Weighted clusters for a compass-type model on the J₁–J₂–J₃ honeycomb lattice, K = (−1, −0.2, −0.5)

Spins 1/2 with Pauli matrices σ = (X, Y, Z) sit on the infinite J₁–J₂–J₃ honeycomb lattice. Its 2D cell has two sites (A1, A2), and A2(−1,0) is A2 shifted by (−1,0) cells. Each cell's twelve bonds form three symmetry classes:
class 1, K₁ = −1: x-bonds A1–A2, A1–A2(−1,0), A1–A2(0,−1) (first neighbours, making a connected net)
class 2, K₂ = −0.2: y-bonds A1–A1(1,0), A1–A1(0,1), A1–A1(1,−1), A2–A2(1,0), A2–A2(0,1), A2–A2(1,−1) (second neighbours, making separate nets)
class 3, K₃ = −0.5: z-bonds A1–A2(1,−1), A1–A2(−1,1), A1–A2(−1,−1) (third neighbours, making separate nets)
H = Σ K σᵞᵢσᵞⱼ counts each bond once. Here γ is the bond's own axis. Bound the ground-state energy per site, e.

Bounds are rounded outwards (lower ones down, upper ones up). Unless stated otherwise, gaps and percentages come from the printed numbers.

Let k₁, k₂, k₃ be the means of ⟨σᵞσᵞ⟩ over each class. Then e = −1.5 k₁ − 0.6 k₂ − 0.75 k₃. A site's half of its bonds splits by axis into anticommuting sums, with norms (1.5, 0.6, 0.75) at A1. Their squares add, so e ≥ −√(1.5² + 0.6² + 0.75²) ≥ −1.7812.

Any state bounds e from above. These repeat a unit along the given cell vectors, perhaps with commuting or disjoint gates on top, so that interval arithmetic can evaluate them on the infinite lattice.
optimized unit | repeated by | e ≤
two unentangled spins | (1,0) (0,1) | −1.5 + 10⁻⁶
two spins with 12 commuting gates exp(−iθSᶻSᶻ), one a bond, in local axes | (1,0) (0,1) | −1.5415
one 16-site cluster | (3,−2) (1,2) | −1.5218
one 16-site cluster joined by four 4-site gates | (3,−2) (1,2) | −1.5303

For Anderson's cluster bound, spread one cell's total couplings, −3 for k₁, −1.2 for k₂ and −1.5 for k₃, over the matching terms in a cluster, to make an operator W. Averaged over its symmetry copies, ⟨W⟩ = 2e in the ground state, so e ≥ λ/2 for its lowest eigenvalue λ. The weights can be tuned, and other terms added with weights that cancel over equivalent places, since neither changes that average. These are six of 50 clusters tried with tuned weights, each the best trade-off of bound and simplicity in its size range, except IV, picked as a weaker contrast:
I, A1 with four of its twelve neighbours: A1, A2(−1,0), A2(0,−1), A1(−1,0), A1(0,−1)
II, a tetrahedron with three of its 20 neighbours: A1, A2, A1(1,0), A1(1,−1), A1(0,1), A2(1,0), A2(−1,0)
III, a triangle with six of its 16 neighbours: A1, A2, A1(1,0), A1(0,1), A1(1,−1), A2(1,0), A2(−1,0), A1(1,1), A1(−1,1)
IV, a class-2 triangle with six of its 19 neighbours: A1, A1(1,0), A1(0,1), A2(1,0), A2(−1,0), A2(0,1), A2(0,−1), A2(1,−1), A2(−1,1)
V, a 5-site simplex with six of its 19 neighbours: A1, A2, A1(1,0), A2(0,−1), A2(1,−1), A1(1,−1), A1(0,1), A2(0,1), A2(−1,1), A1(1,1), A1(−1,1)
VI, A1 with its twelve neighbours: A1, A2, A2(−1,0), A2(0,−1), A2(1,−1), A2(−1,1), A2(−1,−1), A1(1,0), A1(−1,0), A1(0,1), A1(0,−1), A1(1,−1), A1(−1,1)

The table has certified lower bounds on e, with the number of free weights in brackets. The gap is from a row's best bound to the best trial state's energy, relative to that energy's magnitude, 1.5415.
cluster | sites | bonds by class | equal weights | tuned weights | added pair terms | added four-site terms | gap | seconds
I | 5 | 4+4+2 | −1.6779 | −1.6659 (3) | −1.6610 (9) | −1.6610 (24) | 7.8% | 0.1
II | 7 | 5+7+3 | −1.6818 | −1.6254 (6) | −1.6076 (21) | −1.6026 (66) | 4.0% | 0.5
III | 9 | 7+11+5 | −1.6197 | −1.5819 (10) | −1.5606 (42) | not run | 1.2% | 2
IV | 9 | 6+9+6 | −1.6082 | −1.6050 (2) | −1.5878 (6) | −1.5876 (12) | 3.0% | 0.4
V | 11 | 11+15+7 | −1.5979 | −1.5653 (16) | −1.5516 (72) | not run | 0.66% | 20
VI | 13 | 15+21+9 | −1.5841 | −1.5592 (7) | −1.5486 (30) | not run | 0.46% | 23
On VI, tuned weights close 58% of the gap from −1.5841 and added pair terms 25%.

Number the sites of VI from 1 to 13. Each row's terms share its weight evenly.
for | terms | equal weight | mean in a ground state of that W | tuned weight
k₁ | 1–2, 1–3, 1–4 | −0.6 | 0.907 | −2.65
k₁ | 2–8, 2–10, 3–9, 3–13, 4–11, 4–12 | −1.2 | 0.940 | −0.02
k₁ | 5–8, 5–12, 6–10, 6–13, 7–9, 7–11 | −1.2 | 0.956 | −0.33
k₂ | 1–8, 1–9, 1–10, 1–11, 1–12, 1–13 | −12/35 | 0.072 | −0.7
k₂ | 2–3, 2–4, 3–4 | −6/35 | 0.060 | −0.2
k₂ | 2–5, 2–6, 3–6, 3–7, 4–5, 4–7 | −12/35 | 0.064 | −0.3
k₂ | 8–10, 9–13, 11–12 | −6/35 | 0.082 | 0
k₂ | 8–12, 9–11, 10–13 | −6/35 | 0.081 | 0
k₃ | 1–5, 1–6, 1–7 | −0.5 | 0.177 | −0.83
k₃ | 2–12, 2–13, 3–10, 3–11, 4–8, 4–9 | −1 | 0.175 | −0.67
Equal weights let k₁ be 0.907 on 1–2 but 0.956 on the equivalent 5–8. Tuning gives these two terms the weights −0.88 and −0.055, and both means become 0.951 in a mixture of the tuned W's lowest states. With these rounded weights, interval Cholesky factorization proves W ≥ −3.1184, so e ≥ −1.5592.

That optimum still tells apart operators that the lattice makes equivalent. Added terms equalize the sets (a), (b) and (c) in turn, each the best of up to four tried, using six of the 23 further free weights.
set | added terms | mean just before its turn | weight
(a) | Y₃Y₅, Y₄Y₆, Y₂Y₇ | 0.001 | −0.02
(a) | Y₉Y₁₀, Y₉Y₁₂, Y₁₀Y₁₂, Y₈Y₁₁, Y₈Y₁₃, Y₁₁Y₁₃ | 0.057 | 0.02
(b) | X₁X₈, X₁X₁₀, X₁X₁₂, X₁X₉, X₁X₁₁, X₁X₁₃ | 0.948 | −1.79
(b) | X₂X₃, X₃X₄, X₂X₄ | 0.959 | 1.1
(b) | X₂X₅, X₃X₆, X₄X₅, X₂X₆, X₃X₇, X₄X₇ | 0.941 | −0.08
(b) | X₉X₁₃, X₈X₁₀, X₁₁X₁₂ | 0.964 | 0.36
(b) | X₉X₁₁, X₈X₁₂, X₁₀X₁₃ | 0.967 | 0.41
(c) | Z₅Z₆, Z₅Z₇, Z₆Z₇ | 0.135 | 0.04
(c) | Z₈Z₉, Z₁₀Z₁₁, Z₁₂Z₁₃ | −0.046 | −0.04
The ten earlier weights are now −3.02, 0.43, −0.41, −1.02, −0.09, −0.06, −0.01, −0.02, −1.43, −0.07. With this rounding, W ≥ −3.1042, so e ≥ −1.5521, a gain of 0.0071. With unrounded weights, the three steps bring 7%, 71% and 22% of the gain. The table's −1.5486 comes from a separate certificate, with all 30 free weights tuned to seven decimals.

The best lower bound is the table's entry for VI with added pair terms, whose certificate isn't printed. So −1.5486 ≤ e ≤ −1.5415, which is 0.0415 to 0.0486 below the unentangled state's −1.5. Diagonalizing 16 sites with periods (3,−2) (1,2) gives an uncertified −1.5425.
uncertified mean | optimum of cluster VI | best trial state | difference × coefficient in e
k₁ | 0.9610 | 0.9724 | −0.0171
k₂ | 0.0377 | 0.0362 | 0.0009
k₃ | 0.1126 | 0.0818 | 0.0231
The last column adds up to 0.0069, which differs from cluster VI's gap of 0.0071 owing to rounding.

Retuning cluster V, without added terms, at other values of K₂ gives these bounds, beside its uncertified means:
K₂ | e ≥ | k₁ | k₂ | k₃
−0.8 | −2.5315 | 0.16 | 0.93 | 0.09
−0.6 | −1.9979 | 0.27 | 0.83 | 0.14
−0.4 | −1.6461 | 0.81 | 0.26 | 0.16
0 | −1.5463 | 0.96 | −0.0001 | 0.14
0.2 | −1.5628 | 0.95 | −0.05 | 0.15
0.6 | −1.6842 | 0.87 | −0.15 | 0.16
Used as a trial state at another K₂, the original ground state has energy e + (3k₂)(K₂ + 0.2), which can't be below that row's bound. Since e ≤ −1.5415, K₂ = 0 gives k₂ ≥ (−1.5463 + 1.5415)/0.6 ≥ −0.008 and K₂ = −0.4 gives k₂ ≤ (−1.6461 + 1.5415)/(−0.6) ≤ 0.175.